Temple's bound for H₅⁴⁺ as an uneven chain

Nuclei 1–5, each of charge 1, are fixed on the z axis at 0, 2, 4, 6 and 10. An electron in ℝ³, at distances r₁, …, r₅ from them, has H = −½Δ − 1/r₁ − … − 1/r₅ in atomic units. We enclose its ground energy E from a trial function's mean ⟨H⟩ and variance σ².

Bounds are rounded outwards (lower ones down, upper ones up), and gaps come from the printed numbers. Each basis's ⟨H⟩ and Eckart's numerator are rounded up, and ρ and Eckart's denominator down.

The point group is C∞v, and no two sites are equivalent. The distances, which the sums use unrounded, are
site | to 1 | to 2 | to 3 | to 4 | to 5 | others' charge/distance, summed | ⟨H⟩ in its 1s orbital
1 | 0 | 2 | 4 | 6 | 10 | 1.02 | −1.49
2 | 2 | 0 | 2 | 4 | 8 | 1.38 | −1.82
3 | 4 | 2 | 0 | 2 | 6 | 1.42 | −1.86
4 | 6 | 4 | 2 | 0 | 4 | 1.17 | −1.64
5 | 10 | 8 | 6 | 4 | 0 | 0.642 | −1.14

The ground state has no node, so the group leaves it unchanged, and all trial functions below are invariant too. If ρ is at most the next level of that symmetry, then ⟨(H−E)(H−ρ)⟩ ≥ 0, so E ≥ ⟨H⟩ − σ²/(ρ − ⟨H⟩) once ⟨H⟩ < ρ. Birman–Schwinger with N Sturmian shells on each of the 5 sites and a bounded tail certifies these floors under the first three such levels:
N | lowest | second | third | time
2 | −2.88 | −2.81 | −2.73 | 20 ms
4 | −2.18 | −1.99 | −1.77 | 20 ms
6 | −2.05 | −1.81 | −1.55 | 30 ms
8 | −2.01 | −1.76 | −1.48 | 50 ms
12 | −1.99 | −1.74 | −1.45 | 0.1 s
20 | −1.984 | −1.725 | −1.432 | 1.1 s
So take ρ = −1.73.

As a first trial function u, add up
2e^(−1.2r₁²);
e^(−0.15r₂²) + 8e^(−1.2r₂²);
3e^(−0.15r₃²) + 10e^(−1.2r₃²);
4e^(−1.2r₄²).
With T = −½Δ and V = T − H, normalized u has ⟨T⟩ = 0.560, ⟨V⟩ = 2.482, ‖Tu‖² = 1.158, 2⟨Tu,Vu⟩ = 4.263 and ⟨V²⟩ = 7.334. So ⟨H⟩ is in [−1.922, −1.921] and σ² = ‖Hu‖² − ⟨H⟩² ≈ 1.158 − 4.263 + 7.334 − 3.692, from unrounded integrals, is at most 0.538, which gives E ≥ −1.922 − 0.538/0.191 ≥ −4.74.

Now give each site Gaussians with exponents 0.03×2.5ʲ, j = 0–31 for s, 1–10 for p, 1–6 for d and 2–4 for f, and keep their combinations of that symmetry; the interval integrals take 7.6 s. Temple uses the Ritz vector, and Lehmann's bound is Temple's maximized over the basis, which grows in j or in angular momentum, whichever gives the smaller σ². The split is the percentage of σ² within 0.1 of a site, from 0.1 to 1, and beyond 1 (uncertified).
basis | size | ⟨H⟩ | σ² ≤ | split | Temple | Lehmann | its gap/(−E)
s, j≤3 | 20 | −1.926 | 0.434 | 36/55/9 | −4.15 | −3.98 | 104%
s, j≤6 | 35 | −1.977 | 0.255 | 83/16/1 | −3.01 | −2.88 | 46%
s, j≤10 | 55 | −1.979 | 0.0568 | 82/12/6 | −2.21 | −2.20 | 11%
s, j≤15 | 80 | −1.9791 | 0.0147 | 35/43/22 | −2.039 | −2.035 | 2.8%
sp, j≤15 | 130 | −1.9810 | 0.00851 | 61/26/13 | −2.015 | −2.012 | 1.6%
sp, j≤20 | 155 | −1.9810 | 0.00398 | 17/55/28 | −1.997 | −1.995 | 0.71%
spd, j≤20 | 185 | −1.98158 | 0.000540 | 93/5/2 | −1.9838 | −1.9837 | 0.11%
spd, j≤25 | 210 | −1.981583 | 9.73×10⁻⁵ | 64/25/11 | −1.98197 | −1.98188 | 0.015%
spd, j≤31 | 240 | −1.981583 | 4.94×10⁻⁵ | 29/50/21 | −1.98178 | −1.98170 | 0.0059%
spdf, j≤31 | 255 | −1.9815837 | 3.65×10⁻⁵ | 32/44/24 | −1.981729 | −1.981663 | 0.0040%
In the last row Temple's bound is 3.65×10⁻⁵/0.252 ≈ 0.00014 under ⟨H⟩, and beats the Sturmian floor −1.984.

Raising the top exponent from 2.7×10⁶ to 2.7×10⁸ divides σ² by 5.5 and lifts Temple's bound by 0.0018, while the unrounded ⟨H⟩ moves by less than 10⁻⁹. A missing cusp costs variance in proportion to (charge × ψ)² at the site. The best ψ has |ψ| = 0.11 at {1}, |ψ| = 0.41 at {2}, |ψ| = 0.49 at {3}, |ψ| = 0.19 at {4} and |ψ| = 0.0016 at {5}, which, counting every site, predicts shares of 3%, 37%, 52%, 8% and <1% (rounded to total 100%); within 0.1 of the sites, the row spd, j≤20 has 3%, 37%, 52%, 8% and <1%.

Leaving out some of the 255 functions moves the two unrounded bounds as follows:
left out | ⟨H⟩ rises by | Lehmann falls by
j>10 | 6.2×10⁻⁶ | 0.18
exponents up to 0.075 | 2.5×10⁻⁶ | 1.4×10⁻⁵
p | 0.00030 | 0.0085
d | 0.00043 | 0.0089
f | 5.1×10⁻⁷ | 3.1×10⁻⁵
those on {1} | 0.0013 | 0.0015
those on {2} | 0.017 | 0.016
those on {3} | 0.025 | 0.058
those on {4} | 0.0039 | 0.0029
those on {5} | 8.5×10⁻⁷ | 7.5×10⁻⁶

The second level's floor from N = 2, −2.81, is under E itself and can't serve as ρ. With ρ = −1.81 from N = 6, Temple's last gap would be 0.00021 in place of 0.00014. Lehmann's method with two levels under ρ = −1.44 gives E ≥ −1.981621. Its floor for the second level of this symmetry, with the second Ritz value, puts that level in [−1.722709, −1.722655], which is [0.258874, 0.258966] above E. By Eckart's inequality, at most (⟨H⟩ − E)/(ρ − E) ≤ 3.8×10⁻⁵/0.251 ≤ 0.00016 of the last Ritz vector's squared norm lies outside the true state. Altogether −1.981621 ≤ E ≤ −1.9815837.